Zero-range trimers of two identical ⁸⁸Sr bosons and one ⁴¹K atom

Two identical ⁸⁸Sr bosons and one ⁴¹K atom are at rest in the continuum, with orbital angular momentum L = 0. Units are such that ħ²/2m = 41/88 and 1. The ⁸⁸Sr–⁴¹K pairs alone have zero-range s-wave forces, which act only while the third particle's wave number q is below Λ = 1. The scattering length is a = −30, −200, −3000, ∞, 5000, 200 or 20. Enclose the trimers' energies E = −B.

Bounds and ranges are rounded outwards (lower ends down, upper ends up), with λ rounded up. Percentage excesses and successive ratios come from the printed bounds.

Counting levels. Below the dimer threshold, the number of levels under −B equals the number of eigenvalues above 1 of the Skorniakov–Ter-Martirosian kernel K(q, q′) on 0 < q < Λ (Birman–Schwinger). With k = ħ²/2m, a pair ij and its spectator l have kinetic energy κp² + νq², where κ = kᵢ + kⱼ and ν = kₗ + kᵢkⱼ/κ, and d(q) is the pair's inverse scattering amplitude. Passing a particle k from a pair κ to a pair κ′ contributes w/(π sin φ) times the Legendre function Q₀(z) = artanh(1/z), where sin φ = k/√(κκ′) and w counts the exchanges:
⁸⁸Sr–⁴¹K has κ = 129/88 and ν ≈ 0.7837, so d(q) = √(0.5346q² + (88/129)B) − 1/a;
w = 1 and sin φ ≈ 0.6822 give K ≈ 0.4666 Q₀[((129/88)q² + (129/88)q′² + B)/(2qq′)]/√(d(q) d(q′)).
These decimals are rounded, and everything is calculated from the unrounded κ, ν and sin φ.

Scale invariance. At B = 1/a = 0 and without the cut-off, K multiplies q^(is − 1/2) by 2w sinh(φs)/[s sin 2φ cosh(πs/2)]. At s = 0 and φ ≈ 0.75073 this becomes 2wφ/sin 2φ, which is at most λ = 1.506. It falls to 1 at s₀ ∈ [0.64847, 0.64848], so when every a is infinite there is an Efimov tower, with energy ratios tending to exp(2π/s₀) ≈ 1.614×10⁴. Since Q₀ is positive and falls as B grows, Schur's test rules out levels below −B if d(q) ≥ λq√(ν/κ) for all q < Λ. Take a = ∞. The worst q is Λ, so B ≤ κ(λΛ√(ν/κ) + 1/a)² − νΛ² ≤ 0.994.

Sharper tests. A trace of K² or K⁴ below 1 also excludes levels. For two-sided bounds, K is interpolated at n Gauss points on each of about 9 panels (more at shallower depths). Analyticity bounds the error in the Hilbert–Schmidt norm by a δ ∝ 3⁻ⁿ, and no eigenvalue moves by more. For the lowest level:
test | B ≥ | B ≤ | its excess over the best lower bound | time
Schur's test | – | 0.994 | 81895% | <0.01 s
tr K² < 1 | – | 0.00292 | 141% | 0.05 s
tr K⁴ < 1 | – | 0.00135 | 11% | 0.06 s
n = 7, δ ≈ 0.13 | – | 0.00738 | 509% | 0.1 s
n = 10, δ ≈ 0.0047 | 0.0011 | 0.0014 | 15% | 0.08 s
n = 14, δ ≈ 5.8×10⁻⁵ | 0.001211 | 0.001214 | 0.14% | 0.1 s
n = 19, δ ≈ 2.4×10⁻⁷ | 0.00121227 | 0.00121230 | 0.0025% | 0.1 s
At that level K's largest eigenvalues in size are about 1.000, 0.422, 0.168, 0.069 and 0.030; all but the 1 are slack in the traces. As the depth below threshold shrinks, the three highest eigenvalues rise (uncertified; the trace runs over all, unrounded):
depth | first | second | third | tr K²
0.1 | 0.4779 | 0.0746 | 0.0131 | 0.2341
0.01 | 0.8019 | 0.2427 | 0.0734 | 0.7081
0.001 | 1.014 | 0.4383 | 0.1773 | 1.259
0.0001 | 1.149 | 0.6177 | 0.3017 | 1.823
1×10⁻⁵ | 1.237 | 0.7685 | 0.4293 | 2.388
1×10⁻⁷ | 1.340 | 0.9892 | 0.6602 | 3.519
1×10⁻⁹ | 1.394 | 1.131 | 0.8429 | 4.650

The spectrum, with n = 19 (14 for the last column) and up to five levels. Depths are measured from the threshold.
a | threshold B | depths of the levels | any other is shallower than
−30 | 0 | none found | 8×10⁻¹²
−200 | 0 | [0.0005886, 0.0005887] | 8×10⁻¹²
−3000 | 0 | [0.001166, 0.001167] | 8×10⁻¹²
∞ | 0 | [0.0012122, 0.0012123]; [7.5039×10⁻⁸, 7.5044×10⁻⁸] | 8×10⁻¹²
5000 | 5.864×10⁻⁸ | [0.001239, 0.001240]; [3.253×10⁻⁷, 3.255×10⁻⁷] | 8×10⁻¹²
200 | 3.665×10⁻⁵ | [0.001925, 0.001926]; [5.869×10⁻⁶, 5.870×10⁻⁶] | 4×10⁻⁹
20 | 0.003665 | [0.009385, 0.009386] | 4×10⁻⁷
At a = ∞ successive ratios lie in [16153, 16156], against the limit of about 1.614×10⁴. At a = −200 and −3000 the trimer is Borromean, as no pair binds.